40 spins with all-to-all anisotropic exchange: bounds from sums of squares

40 spins ½ in a fully symmetric state have ferromagnetic couplings along x and antiferromagnetic ones along y, in a field (0, 0, 80). On the 41 states of S = 20, with [S_x, S_y] = iS_z,
H = −2 S_x² + S_y² − 80 S_z.
Bound the lowest eigenvalue E.

After allowing for any numerical error, bounds are rounded outwards (lower ones down, upper ones up). Gaps and percentages come from the printed numbers, unless stated otherwise.

A coherent state along the unit vector n has ⟨S_x²⟩ = 390 n_x² + 10, so ⟨H⟩ = −780 n_x² + 390 n_y² − 1600 n_z − 10. At n = (0, 0, 1), E ≤ −1610.0. At the unrounded minimum the curvatures of ⟨H⟩/S are 2.000 and 119.0, so harmonic fluctuations would lower its −1610.00 by (√119.0 − √2.000)²/4, to −1632.54 (uncertified). With m the projection on the unrounded best n, the states m = 19 and 18 lie 60.5 and 122 above m = 20, and |⟨20|H|18⟩| ≈ 41.9. Mixing m ≥ 18 gives E ≤ −1622.99, m ≥ 16 gives E ≤ −1627.00, m ≥ 12 gives E ≤ −1628.71 and m ≥ 4 gives E ≤ −1628.80.

Berezin–Lieb. H is an integral over coherent-state projectors, which resolve the identity, of a function found by S_x → 21 n_x and S_x² → 21·21.5 n_x² − 10.5. So E is at least that function's minimum on the sphere. The function is −903 n_x² + 451.5 n_y² − 1680 n_z + 10.5. Adding 903 (n² − 1) and completing squares, E ≥ 10.5 − 903 − 840²/903 ≥ −1673.9.

Real squares. Adding 2 times the Casimir S_x² + S_y² + S_z² = 420 gives H + 840 = 3 S_y² + 2 S_z² − 80 S_z. Completing each square, E ≥ −840 − 40²/2 ≥ −1640.0. Equality would need the sharp values S_y = 0 and S_z = 20, against ΔS_x ΔS_y ≥ |⟨S_z⟩|/2 = 10.

Complex squares are positive too, and bring in the commutators:
A = 0.09 S_x + 0.52 iS_y, A†A = 0.0081 S_x² + 0.2704 S_y² − 0.0468 S_z,
B = 2.09 S_z − 39.74, B†B = 4.3681 S_z² − 166.1132 S_z + 1579.2676.
With 2.09 times the Casimir,
H + 877.8 = 0.09 S_x² + 3.09 S_y² + 2.09 S_z² − 80 S_z = A†A/0.09 + B†B/2.09 + r S_y² − 39.74²/2.09,
where r = 3.09 − 0.52²/0.09 ≈ 0.086 > 0. So E ≥ −877.8 − 39.74²/2.09 ≥ −1633.44.

Diagonalization gives E ≤ −1628.8092, which is about 18.8 below the best coherent state's −1610.00. Gaps are shares of that 18.8. The ground state's unrounded moments give ⟨A†A/0.09⟩ ≈ 1.1, ⟨B†B/2.09⟩ ≈ 3.3 and ⟨r S_y²⟩ ≈ 0.22. The harmonic estimate is too low by 20%. The best sums of squares of polynomials of degree d in the spin give these bounds, beside the (uncertified) moments of their dual solutions. Each row has its own certificate, which isn't printed, so d = 1 can beat the rounded squares above.
d | operators | E ≥ | gap | ⟨S_x²⟩ | ⟨S_y²⟩ | ⟨S_z²⟩ | ⟨S_z⟩ | time
1 | 4 | −1633.2897 | 24% | 56.27 | 1.61 | 362.12 | 19.03 | 20 ms
2 | 9 | −1628.8201 | 0.058% | 37.18 | 2.62 | 380.20 | 19.46 | 50 ms
3 | 16 | −1628.8093 | 0.00053% | 37.07 | 2.63 | 380.31 | 19.47 | 0.2 s
exact | – | −1628.8093 | – | 37.06 | 2.63 | 380.31 | 19.47 | –

For other spins, with the linear terms multiplied by S/20, the energy, that scale and each method's gap are below. The row S = 20 uses the figures above, and the others unrounded ones.
S | E ≤ | scale | Berezin–Lieb | real squares | d = 1 | d = 2
5 | −105.9 | 3.40 | 448% | 120% | 58% | 0.025%
10 | −413.2 | 8.20 | 312% | 83% | 36% | 0.045%
20 | −1628.8 | 18.8 | 240% | 60% | 24% | 0.058%
40 | −6461.7 | 41.7 | 197% | 44% | 16% | 0.061%
80 | −25730.2 | 90.3 | 170% | 33% | 12% | 0.065%